Periodic minorants for the fluxonium potential 4φ² − 6 cos φ − 3 cos 2φ

A Josephson junction shunted by an inductor, at zero flux, has H = 4n² + V in units of its charging energy, with V = 4φ² − 6 cos φ − 3 cos 2φ. Here n = −i d/dφ, and φ runs over the whole line. Bound the two lowest levels, E₀ and E₁.

Bounds, including those on π² and E₁ − E₀, are rounded outwards (lower ones down, upper ones up). Gaps come from the printed numbers.

Replacing the cosines by −9 leaves an oscillator of frequency 8, so E₀ ≥ −5.00 and E₁ ≥ 3.00. To do better, take a whole number M, put z = cos(φ/M), and keep the first J of the positive terms in φ² = M²[2(1 − z) + (1/3)(1 − z)² + (4/45)(1 − z)³ + …], for |φ| ≤ πM. Neumann cuts at ±πM only lower the levels, so in each parity the lesser of the inner level and the least V outside is a lower bound. With M = 2, V > 147.8 outside, as π² > 9.8, and J = 1 gives V ≥ −24z⁴ + 12z² − 32z + 35 inside. The inner problem's lowest even and odd states ψ have the sign of a factor G, so μₜ = ∫zᵗGψ dφ are moments of a positive measure (Handy and Bessis). Write (H − E)Gh(z) = GR, with primes for d/dz. Then ∫GRψ dφ = 0 is their recursion.
For E₀, with G = 1 and μ₀ = 1:
  R = (z² − 1)h″ + zh′ + (−24z⁴ + 12z² − 32z + 35 − E)h
  −24μₜ₊₄ + 12μₜ₊₂ − 32μₜ₊₁ + [(t² + 35) − E]μₜ − t(t − 1)μₜ₋₂ = 0
  μ₄ = (35 − E − 32μ₁ + 12μ₂)/24
  μ₅ = (36μ₁ − Eμ₁ − 32μ₂ + 12μ₃)/24
  μ₆ = (31 − E − 32μ₁ + 90μ₂ − 2Eμ₂ − 64μ₃)/48
At E = −2.5,
  h = z⁶ − 2.5z⁵ + 2.6z⁴ − 1.4z³ + 0.52z² − 0.173z + 0.0402
  h′ = 6z⁵ − 12.5z⁴ + 10.4z³ − 4.2z² + 1.04z − 0.173
  h″ = 30z⁴ − 50z³ + 31.2z² − 8.4z + 1.04
  R = −24z¹⁰ + 60z⁹ − 50.4z⁸ − 28.4z⁷ + 172.22z⁶ − 252.098z⁵ + 159.1752z⁴ − 33.816z³ − 3.6016z² + 0.4531z + 0.4675
R is positive for −1 < z < 1. As h > 0 too, the local energy E + R/h exceeds E, and E₀ > −2.5 (Barta).
For E₁, with G = sin(φ/4) and μ₀ = 1:
  R = (z² − 1)h″ + (2z + 1)h′ + (−24z⁴ + 12z² − 32z + 35.25 − E)h
  −24μₜ₊₄ + 12μₜ₊₂ − 32μₜ₊₁ + [0.25(4t² + 4t + 141) − E]μₜ + tμₜ₋₁ − t(t − 1)μₜ₋₂ = 0
  μ₄ = (141 − 4E − 128μ₁ + 48μ₂)/96
  μ₅ = (4 + 149μ₁ − 4Eμ₁ − 128μ₂ + 48μ₃)/96
  μ₆ = (125 − 4E − 112μ₁ + 378μ₂ − 8Eμ₂ − 256μ₃)/192
At E = 9.7,
  h = z⁸ − 1.4z⁷ + 0.5z⁶ + 0.4z⁵ − 0.06z⁴ − 0.06z³ + 0.12z² − 0.0247z + 0.0117
  h′ = 8z⁷ − 9.8z⁶ + 3z⁵ + 2z⁴ − 0.24z³ − 0.18z² + 0.24z − 0.0247
  h″ = 56z⁶ − 58.8z⁵ + 15z⁴ + 8z³ − 0.72z² − 0.36z + 0.24
  R = −24z¹² + 33.6z¹¹ − 58.4z⁹ + 149.79z⁸ − 115.93z⁷ − 48.425z⁶ + 85.8128z⁵ − 12.6538z⁴ − 14.6294z³ + 5.2568z² − 0.454885z + 0.034235
R is positive for −1 < z < 1, with minimum 5.3×10⁻⁴ at z ≈ 0.828. Also h > 0, so E₁ > 9.7.

The table has the best bounds found for other M and J too, each with an exactly checked h. Diagonalization guides the choice of M, E and the highest moment, and the times leave out the lower orders run first. The gap is from E₀'s lower bound to its best upper bound, which is given below, relative to E₁ − E₀ ≈ 12.3.

M | J | highest moment in either parity | E₀ ≥ | E₁ ≥ | gap | seconds
2 | 1 | 16 | −2.328 | 9.86 | 0.0023 | 0.3
2 | 2 | 20 | −2.3011 | 10.029 | 1.4×10⁻⁴ | 0.4
3 | 1 | 24 | −2.312 | 9.966 | 0.0010 | 0.6
3 | 3 | 32 | −2.299454 | 10.04482 | 1.2×10⁻⁶ | 1
4 | 4 | 40 | −2.2994408 | 10.0450200 | 1.5×10⁻⁷ | 2
5 | 8 | 40 | −2.29943916 | 10.0450202 | 1.2×10⁻⁸ | 4

For M = 3 and J = 3 the potential is −96z⁶ + 144z⁴ − 27.2z³ − 32.4z² − 87.6z + 90.2. Moments up to z⁸, z¹², z¹⁶, z²⁰, z²⁴ and z³² give E₀ ≥ −5.1, −2.57, −2.314, −2.30004, −2.299475 and −2.299454.

From above, a Gaussian of variance v, and φ times it, have the energies
  1/v + 4v − 6 exp(−0.5v) − 3 exp(−2v)
  3/v + 12v − 6(1 − v) exp(−0.5v) − 3(1 − 4v) exp(−2v)

oscillator states of each parity | v | E₀ ≤ | E₁ ≤
1 | 0.3 | −2.277 | 10.32
4 | 0.3 | −2.299406 | 10.04550
12 | 0.3 | −2.29943901 | 10.0450221
45 | 0.2 | −2.29943901 | 10.0450221

So the best bounds put the transition energy E₁ − E₀ in [12.34445921, 12.34446126].